¹¹Be in the p3/2–p1/2 shell model with pairing and quadrupole forces

¹¹Be is modelled as two protons and five neutrons outside an inert ⁴He core, in the finite basis of the orbits 0p3/2 and 0p1/2 at ε = 0 and 3 MeV. They interact only through isovector pairing of time-reversed states, with G = 1.5 MeV (so that a J = 0 pair in one orbit gains (j + ½)G), and the force −0.7 MeV·(r₁r₂/b²)² P₂(cos θ₁₂) between distinct nucleons, for oscillator orbitals of length b. Bound the ground-state energy E, the lowest of 21 levels.

After allowing for any numerical error, bounds are rounded outwards (lower ones down, upper ones up). Gaps come from the printed numbers, and each set of other percentages is rounded to sum to 100%.

Diagonal elements of the interaction V, in MeV:
p3/2–p3/2, J = 0…3: −3.88, −0.17, 0.53, −0.17
p3/2–p1/2, J = 1, 2: −0.88, −0.17 (T = 0) and 0.88, 0.17 (T = 1)
p1/2–p1/2, J = 0, 1: −1.50, 0
Between J = 0 pairs in p3/2, p1/2, V ≈ [−3.88, −3.36; −3.36, −1.50].

Average over all determinants of protons (p3/2)², neutrons (p3/2)⁴ (p1/2)¹. Pair counts times means of the unrounded V, isospin 0 then 1, are 5·(−0.175) + 10·(−0.208) for p3/2–p3/2 and 1·(−0.438) + 5·0.438 for p3/2–p1/2. With Σε = 3, this centroid gives E ≤ 1.80.

H is the sum over 21 pairs of V + (ε₁ + ε₂)/6, whose lowest eigenvalues, with their (J, T), are at least −5.947 (0, 1), −1.446 (1, 0), −0.176 (3, 0) and 0.099 (2, 1). So E ≥ 21·(−5.947) ≥ −124.89. By Sasaki's bound one pair state holds at most (7 − 1)/2 = 3 pairs, so filling the multiplets gives E ≥ 9·(−5.947) + 9·(−1.446) + 3·(−0.176) ≥ −67.07.

Minimizing ⟨H⟩ over two-body density matrices that obey necessary conditions gives a lower bound. Coupled to good angular momentum, the matrix has 15 entries, with ⟨T²⟩ ≥ 15/4. D, Q and G require ⟨O†O⟩ ≥ 0 for O = aa, a†a† and a†a, and T1 and T2 require ⟨O†O + OO†⟩ ≥ 0 for a†a†a† and a†a†a, in blocks labelled by the rank and isospin of O. Where a row's optimum clearly violates a block not yet imposed, one is named. The last row gives up isospin averaging, to fix exactly Z = 2 valence protons.
conditions | blocks, largest size | E ≥ | gap | violated eigenvalue | time
D | 6, 3 | −124.874 | 2329% | G(1, 0): −3.2 | 20 ms
DQ | 12, 3 | −56.659 | 1021% | G(1, 0): −1.5 | 30 ms
DG | 14, 4 | −8.700 | 101% | Q(1, 0): −0.14 | 30 ms
DQG | 20, 4 | −7.165 | 72% | T1(1/2, 1/2): −0.067 | 30 ms
+T1 | 27, 5 | −6.945 | 68% | T2(3/2, 1/2): −0.016 | 50 ms
+T2 | 36, 17 | −6.711 | 63% | – | 0.1 s
+sharp Z | 40, 33 | −3.475 | 1.1% | – | 0.2 s
From above, Hartree–Fock (0.1 s) gives 0.162 and diagonalization (21 states, 10 ms) gives −3.416. So −3.475 ≤ E ≤ −3.416 MeV, with the lower bound from the +sharp Z row, whose own certificate isn't printed. Gaps to that upper bound are shares of 5.216 MeV, the trial state's gain below the centroid.

In the trial state, the DQG certificate's squares make up its gap of 3.749 MeV (G 83%, Q 15%, D 2%). Of its 8 G blocks, these matter most. Listed, from unrounded values, are the lowest eigenvalue at the DQ optimum, the MeV lost if the block is dropped, its squares' value in the trial state, and the main transitions in its leading square.
block | eigenvalue | loss | value | transitions
(1, 0) | −1.50 | 12 | 2.41 | 63% p3/2→p3/2, 29% p1/2→p3/2, 8% p3/2→p1/2
(2, 0) | −1.30 | 3.1 | 0.67 | 72% p1/2→p3/2, 28% p3/2→p1/2
(3, 0) | −1.13 | 1.1 | 0.06 | 100% p3/2→p3/2

The orbits' occupations (uncertified), and the number of pairs in the fullest J = 0 isotriplet, with I the total spin:
optimum | p3/2 | p1/2 | pairs | ⟨I²⟩
DQ | 5.00 | 2.00 | 10.46 | −38.3
DQG | 5.37 | 1.63 | 2.62 | 0.0
+T1 | 5.56 | 1.44 | 2.55 | 0.0
+T2 | 5.62 | 1.38 | 2.50 | 0.02
Hartree–Fock | 5.93 | 1.07 | 1.95 | 4.0
diagonalization | 5.75 | 1.25 | 2.36 | 0.8
The +T2 optimum is still no state, as an odd number of nucleons has ⟨I²⟩ ≥ 3/4.

With ⟨H⟩ ≤ −3.41 added, the last rung proves that the lowest state has, on average, 5.57 to 5.82 nucleons in p3/2 and 1.18 to 1.43 in p1/2. So p3/2 holds at least 0.18 fewer than the 6 of simple filling.